Local-energy lower bounds in the ³S sector of charges −1, −1, +3/2 with masses 1, 1, 0.5

Particles 1, 2 and 3 have charges −1, −1, +3/2 and masses 1, 1, 0.5, and move in continuous space. The first two are identical, with spin ½. With ħ = 1,
H = p₁²/2 + p₂²/2 + p₃² − 1.5/r₁ − 1.5/r₂ + 1/r₁₂,
where r₁ and r₂ are measured from particle 3 and p₃ = −p₁ − p₂.
The ³S sector has L = 0, even parity and antisymmetry in the positions of 1 and 2. Its continuum starts at E∞ = −0.375, the 1s energy of the pair (1, 3), whose reduced mass is 1/3. Bound the bottom E₁ of its spectrum from below without knowing any higher level, with gaps relative to the binding energy B = E∞ − E₁.

Bounds and the final range are rounded outwards (lower ends down, upper ends up). Gaps come from the printed numbers.

Barta's inequality. Exchange symmetry forces a node on r₁ = r₂. Take φ = N exp(−S) with N = (r₂² − r₁²), which needn't be normalizable. Writing ψ = φf gives ⟨H⟩ = ∫ |φ|² Σᵢ|∇ᵢf|²/(2mᵢ) + ⟨Hφ/φ⟩, so E₁ is at least the infimum of the local energy Hφ/φ = V + Σᵢ(ΔᵢS − |∇ᵢS|² + 2∇ᵢS·∇ᵢN/N)/(2mᵢ), as the kinetic energy annihilates N. The poles of the potential V cancel if S's slope in each distance is exactly that pair's reduced mass times its attraction, divided by 1 plus the order of N's zero where that pair meets, here (1/3) × 1.5 and −0.5 × 1/2. That gives S₀ = 0.5r₁ + 0.5r₂ − 0.25r₁₂ and, with θᵢ the angle at particle i,
Hφ/φ = −0.8125 + 0.125 cos θ₁ + 0.125 cos θ₂ − 0.5 cos θ₃ + (3 + 2 cos θ₃)/(r₁ + r₂),
whose last term is positive and vanishes far out. The rest is least on a straight line, since a stationary triangle would need all three cosines' coefficients to share a strict sign. With particle 1, 2 or 3 in the middle it is −1.3125, −1.3125 or −0.0625, so E₁ ≥ −1.3125. Dropping the repulsion and p₃² gives −1.40625, which is worse. From above, 142 Hylleraas terms give E₁ ≤ −0.395438, which sets the scale B ≈ 0.02044.

Cubic corrections. Take S = S₀ + P/(ℓ² + r₁² + r₂²) with ℓ = 10, where the cubic P leaves those slopes unchanged wherever two particles meet. Hφ/φ is concave in P, so the best P solves a convex problem. Its terms were dropped one at a time, always the one least missed on a sample of triangles. The table admits them in the reverse order, and gives the best bound so far:
term added | E₁ ≥ | gap/B
(r₁³ + r₂³) | −0.831 | 21
(r₁ + r₂)(r₁r₂ − r₁₂²) | −0.554 | 7.8
[r₁r₂(r₁ + r₂ − r₁₂) + r₁₂(r₁² + r₂²)/2] | −0.551 | 7.6
r₁₂³ | −0.512 | 5.7
r₁₂² | −0.509 | 5.6
(r₁² + r₂²) | −0.509 | 5.6
With all the terms, ℓ = 2 gives −0.605, ℓ = 4 gives −0.573 and ℓ = 40 gives −0.577.

Certificates. Clearing denominators turns Hφ/φ − E into a polynomial of degree 12, and its Bernstein coefficients are checked to be nonnegative on boxes of size and shape that cover all triangles, however large. With P's coefficients rounded, which can cost a little,
P = −0.48(r₁³ + r₂³) proves E₁ ≥ −0.837;
P = −0.26(r₁³ + r₂³) − 0.13(r₁ + r₂)(r₁r₂ − r₁₂²) proves E₁ ≥ −0.556;
P = −0.358(r₁³ + r₂³) − 0.112r₁₂³ − 0.257(r₁ + r₂)(r₁r₂ − r₁₂²) + 0.214[r₁r₂(r₁ + r₂ − r₁₂) + r₁₂(r₁² + r₂²)/2] proves E₁ ≥ −0.513. On a few triangles, the local energy of S₀ compares as follows with that for the last P, whose three parts use the unrounded slopes:
r₁, r₂, r₁₂ | Hφ/φ for S₀ | S's three slopes | V | terms linear in S | quadratic term | Hφ/φ
3, 6, 3 | −0.76 | 0.436, 0.291, −0.169 | −0.417 | 0.630 | −0.718 | −0.505
3, 6, 6 | −0.41 | 0.458, 0.327, −0.135 | −0.58 | 0.62 | −0.51 | −0.47
3, 6, 9 | 0.05 | 0.510, 0.392, −0.144 | −0.64 | 0.47 | −0.11 | −0.28
3, 15, 12 | −1.03 | 0.481, 0.127, −0.0163 | −0.52 | 0.61 | −0.50 | −0.41
12, 15, 3 | −1.13 | 0.333, 0.217, −0.166 | 0.11 | −0.02 | −0.43 | −0.34
18, 24, 30 | −0.57 | 0.319, 0.149, 0.0991 | −0.11 | −0.01 | −0.23 | −0.35

What holds the cubic bound down at ℓ = 10. The dual optimum (uncertified) is a distribution over the triangles where Hφ/φ is least, here with r₁ ≤ r₂. Each row merges nearby triangles and shows the heaviest:
weight | r₁, r₂, r₁₂
48% | 8.0, 8.0, 14.5
26% | ≈ 0, 9.68, 9.68 (flat)
16% | infinitely large, as 1.00 : 1.00 : ≈ 0 (flat)
7% | 3.47, 4.76, 1.29 (flat)
3% | infinitely large, as ≈ 0 : 1.00 : 1.00 (flat)
< 1% | all others

Higher degrees. Take S = S₀ + P/(ℓ² + r₁² + r₂²)ⁿ, with P of degree 2n + 1 and ℓ from a coarse scan:
n | coefficients | ℓ | E₁ ≥ | gap/B | seconds
1 | 6 | 10 | −0.509 | 5.6 | 0.3
2 | 23 | 20 | −0.40059 | 0.25 | 2
3 | 55 | 20 | −0.396017 | 0.028 | 10
4 | 106 | 10 | −0.3956 | 0.0079 | 70
So −0.3956 ≤ E₁ ≤ −0.395438. The binding energy lies between 0.020438 and 0.020600.